A two-dimensional donor at the focus of a hard ellipse

Let r₁ and r₂ be the distances from z = −1 and z = 1 on the axis. An electron is kept to r₁ + r₂ < 6, with ψ = 0 on the boundary and H = −½∇² − 1/r₂, in effective atomic units. Enclose E, the lowest level that is odd in y, in the continuum (y, z) plane.

Bounds are rounded outwards (lower ones down, upper ones up), as are the least and greatest ratios before they are added. Gaps come from the printed numbers.

Removing the wall gives E ≥ −2/9. The disc of radius 2 about the nucleus fits inside, so a local-energy bound in it gives E ≤ 0.7608. The disc of radius 4 contains the cavity, so a local-energy bound in it gives E ≥ −0.1101.

With ξ, η = (r₁ ± r₂)/2 and ψ = y f(ξ)g(η), 2r₁r₂(H − ε)ψ/ψ = α(ξ) + β(η), where
  αf = (1 − ξ²)f″ − 3ξf′ − (2εξ² + 2ξ)f,
  βg = (η² − 1)g″ + 3ηg′ + (2εη² − 2η)g.
For positive f and g that vanish at the wall, min α + min β ≥ 0 proves E ≥ ε, and max α + max β ≤ 0 proves E ≤ ε, since (H − ε)ψ/ψ then has one sign (Barta). Put ξ = 1 + 2t in f and η = 1 − 2t in g, with derivatives in t from now on. When a quotient's numerator and denominator are expanded in t^j(1 − t)^(n − j), it is a weighted mean of the ratios of their coefficients.

At ε = 0.182:
  αf = −(t + t²)f″ − (1.5 + 3t)f′ − (2.364 + 5.456t + 1.456t²)f, and a finite α needs f″(1) = −(9/4)f′(1),
  f = (1 − t)(79 − 57t + 8t² + 3t³ − t⁴) = 79 − 136t + 65t² − 5t³ − 4t⁴ + t⁵,
  α = (17.244 − 9.276t − 3.444t² − 1.248t³ + 9.348t⁴ + 1.088t⁵ + 1.456t⁶)/(79 − 57t + 8t² + 3t³ − t⁴),
  with ratios 17.244/79 ≈ 0.2183, 94.188/417 ≈ 0.2259, 208.836/908 ≈ 0.2300, 237.096/1045 ≈ 0.2269, 150.84/671 ≈ 0.2248, 59.348/228 ≈ 0.2603, 15.168/32 ≈ 0.4740.
  βg = −(t − t²)g″ − (1.5 − 3t)g′ − (1.636 − 2.544t − 1.456t²)g,
  g = 75 − 72t + 17t² + 2t³ − t⁴,
  β = (−14.7 + 7.592t + 13.22t² − 16.856t³ + 7.476t⁴ + 0.368t⁵ − 1.456t⁶)/(75 − 72t + 17t² + 2t³ − t⁴),
  with ratios −14.7/75 ≈ −0.1960, −80.608/378 ≈ −0.2132, −169.32/782 ≈ −0.2165, −182.056/850 ≈ −0.2142, −108.352/512 ≈ −0.2116, −32.608/162 ≈ −0.2013, −4.356/21 ≈ −0.2074.
Since 0.218 − 0.217 > 0, E ≥ 0.182.

At ε = 0.2:
  αf = −(t + t²)f″ − (1.5 + 3t)f′ − (2.4 + 5.6t + 1.6t²)f,
  f = (1 − t)(78 − 54t + 5t² + 4t³ − t⁴) = 78 − 132t + 59t² − t³ − 5t⁴ + t⁵,
  α = (10.8 − 8.2t + 3.1t² − 8.7t³ + 7t⁴ − 0.8t⁵ + 1.6t⁶)/(78 − 54t + 5t² + 4t³ − t⁴),
  with ratios 10.8/78 ≈ 0.138, 56.6/414 ≈ 0.137, 124.1/905 ≈ 0.137, 137.7/1044 ≈ 0.132, 79.5/671 ≈ 0.118, 23.3/228 ≈ 0.102, 4.8/32 ≈ 0.150.
  βg = −(t − t²)g″ − (1.5 − 3t)g′ − (1.6 − 2.4t − 1.6t²)g,
  g = 25 − 24t + 6t²,
  β = (−4 − 3.6t + 20.8t² − 24t³ + 9.6t⁴)/(25 − 24t + 6t²),
  with ratios −4/25 ≈ −0.160, −19.6/76 ≈ −0.258, −14/84 ≈ −0.167, −9.2/40 ≈ −0.230, −1.2/7 ≈ −0.171.
Since 0.15 − 0.16 < 0, E ≤ 0.2.

Polynomials fitted to flatten α and β do better, and are checked exactly. Numerical solutions guide the fits and each ε. The ranges are taken at ε ≈ E, and gaps are relative to the rise 0.408 above the free level. Degree 2 gave no enclosure.
degree | range of α | range of β | lower | upper | relative gap | seconds
3 | 0.056 | 0.011 | 0.180 | 0.208 | 0.069 | 0.2
4 | 0.032 | 4.0e-4 | 0.1830 | 0.1910 | 0.020 | 0.1
6 | 7.7e-5 | 1.6e-6 | 0.186074 | 0.186092 | 4.4e-5 | 0.1
8 | 9.0e-8 | 2.8e-9 | 0.186083639 | 0.186083660 | 5.1e-8 | 0.2
α and β approach the separation constants 0.2067 and −0.2067 (uncertified).

Varying the wall's ξ:
wall's ξ | lower | upper
2.4 | 0.64504 | 0.64505
3 | 0.18608 | 0.18609
3.8 | −0.04877 | −0.04876
4.6 | −0.14206 | −0.14205